Temple's bound for an excited level of Li₂H₆¹¹⁺ as a piece of the diamond lattice

Nuclei 1–8, of charges 1, 1, 1, 3, 1, 3, 1, 1, are fixed at (0,0,2), (1,1,1), (1,3,3), (2,2,2), (2,4,0), (3,3,1), (4,4,2) and (5,5,1), in units of 1/√3. An electron in ℝ³, at distances r₁, …, r₈ from them, has H = −½Δ − 1/r₁ − 1/r₂ − 1/r₃ − 3/r₄ − 1/r₅ − 3/r₆ − 1/r₇ − 1/r₈ in atomic units. We enclose the lowest level E that transforms like z under C₂, about the centroid, from a trial function's mean ⟨H⟩ and variance σ².

Bounds are rounded outwards (lower ones down, upper ones up), and gaps come from the printed numbers. Each basis's ⟨H⟩ and Eckart's numerator are rounded up, and ρ and Eckart's denominator down.

The point group C₂ makes the sites within {1,8}, {2,7}, {3,5} and {4,6} equivalent. The distances, which the sums use unrounded, are
site | to 1 | to 2 | to 3 | to 4 | to 5 | to 6 | to 7 | to 8 | others' charge/distance, summed
1 | 0 | 1 | 1.91 | 1.63 | 2.83 | 2.52 | 3.27 | 4.12 | 5.45
2 | 1 | 0 | 1.63 | 1 | 1.91 | 1.63 | 2.52 | 3.27 | 7.68
3 | 1.91 | 1.63 | 0 | 1 | 1.91 | 1.63 | 1.91 | 2.83 | 7.37
4 | 1.63 | 1 | 1 | 0 | 1.63 | 1 | 1.63 | 2.52 | 7.23

All trial functions below have E's symmetry. If ρ is at most the next level of that symmetry, then ⟨(H−E)(H−ρ)⟩ ≥ 0, so E ≥ ⟨H⟩ − σ²/(ρ − ⟨H⟩) once ⟨H⟩ < ρ. Birman–Schwinger with N Sturmian shells on each of the 8 sites and a bounded tail certifies these floors under the first three such levels:
N | lowest | second | third | time
2 | −17.9 | −11.4 | −11.2 | 20 ms
4 | −12.2 | −8.08 | −7.27 | 30 ms
6 | −11.1 | −7.74 | −6.58 | 0.1 s
8 | −10.8 | −7.69 | −6.40 | 0.6 s
9 | −10.74 | −7.678 | −6.360 | 1.4 s
So take ρ = −7.68.

As a first trial function u, add up
6e^(−1.5rᵢ²) + 10e^(−12rᵢ²) for i = 4, and its negative for i = 6.
With T = −½Δ and V = T − H, normalized u has ⟨T⟩ = 5.84, ⟨V⟩ = 16.16, ‖Tu‖² = 92.3, 2⟨Tu,Vu⟩ = 296.0 and ⟨V²⟩ = 342.2. So ⟨H⟩ is in [−10.32, −10.31] and σ² = ‖Hu‖² − ⟨H⟩² ≈ 92.3 − 296.0 + 342.2 − 106.4, from unrounded integrals, is at most 32.2, which gives E ≥ −10.32 − 32.2/2.63 ≥ −22.6.

Now give each site Gaussians with exponents 0.12×2.5ʲ, j = 0–32 for s, 0–16 for p, 0–7 for d and 2–5 for f, and keep their combinations of that symmetry; the interval integrals take 34 s. Temple uses the Ritz vector, and Lehmann's bound is Temple's maximized over the basis, which grows in j or in angular momentum, whichever gives the smaller σ². The split is the percentage of σ² within 0.03 of a site, from 0.03 to 0.3, and beyond 0.3 (uncertified).
basis | size | ⟨H⟩ | σ² ≤ | split | Temple | Lehmann | its gap/(−E)
s, j≤4 | 20 | −10.21 | 28.6 | 36/55/9 | −21.6 | −17.2 | 66%
s, j≤7 | 32 | −10.57 | 17.0 | 85/14/1 | −16.5 | −14.4 | 36%
s, j≤11 | 48 | −10.58 | 3.38 | 95/2/3 | −11.8 | −11.6 | 9.6%
s, j≤16 | 68 | −10.582 | 0.480 | 71/5/24 | −10.75 | −10.75 | 1.6%
s, j≤21 | 88 | −10.5826 | 0.176 | 19/15/66 | −10.644 | −10.640 | 0.54%
sp, j≤21 | 292 | −10.5984 | 0.0482 | 73/6/21 | −10.615 | −10.614 | 0.15%
sp, j≤26 | 312 | −10.59842 | 0.0173 | 24/16/60 | −10.6044 | −10.6031 | 0.044%
spd, j≤26 | 472 | −10.59888 | 0.00480 | 74/6/20 | −10.6006 | −10.6004 | 0.014%
spd, j≤32 | 496 | −10.598885 | 0.00162 | 24/16/60 | −10.59945 | −10.59930 | 0.0039%
spdf, j≤32 | 608 | −10.598904 | 0.000540 | 46/13/41 | −10.59909 | −10.59907 | 0.0016%
In the last row Temple's bound is 0.000540/2.92 ≈ 0.00018 under ⟨H⟩, and beats the Sturmian floor −10.74.

Raising the top exponent from 2861 to 279397 divides σ² by 7.0 and lifts Temple's bound by 1.1, while the unrounded ⟨H⟩ moves by 4×10⁻⁵. A missing cusp costs variance in proportion to (charge × ψ)² at the site. The best ψ has |ψ| = 0.025 at {1,8}, |ψ| = 0.19 at {2,7}, |ψ| = 0.17 at {3,5} and |ψ| = 2.3 at {4,6}, which, counting every site, predicts shares of <1%, <1%, <1% and 100%; within 0.03 of the sites, the row s, j≤11 has <1%, <1%, <1% and 100%.

Leaving out some of the 608 functions moves the two unrounded bounds as follows:
left out | ⟨H⟩ rises by | Lehmann falls by
j>11 | 4.2×10⁻⁵ | 0.66
exponents up to 0.3 | 3.9×10⁻⁷ | 3.1×10⁻⁶
p | 0.0010 | 0.0077
d | 0.00026 | 0.0017
f | 2.0×10⁻⁵ | 0.00023
those on {1,8} | 2.7×10⁻⁵ | 0.00026
those on {2,7} | 0.0012 | 0.0024
those on {3,5} | 0.0011 | 0.0046
those on {4,6} | 0.87 | 4.8

The second level's floor from N = 2, −11.4, is under E itself and can't serve as ρ. With ρ = −8.08 from N = 4, Temple's last gap would be 0.00021 in place of 0.00018. Lehmann's method with two levels under ρ = −6.36 gives E ≥ −10.59902. Its floor for the second level of this symmetry, with the second Ritz value, puts that level in [−7.66651, −7.66618], which is [2.93239, 2.93284] above E. By Eckart's inequality, at most (⟨H⟩ − E)/(ρ − E) ≤ 0.00012/2.91 ≤ 4.2×10⁻⁵ of the last Ritz vector's squared norm lies outside the true state. Altogether −10.59902 ≤ E ≤ −10.598904.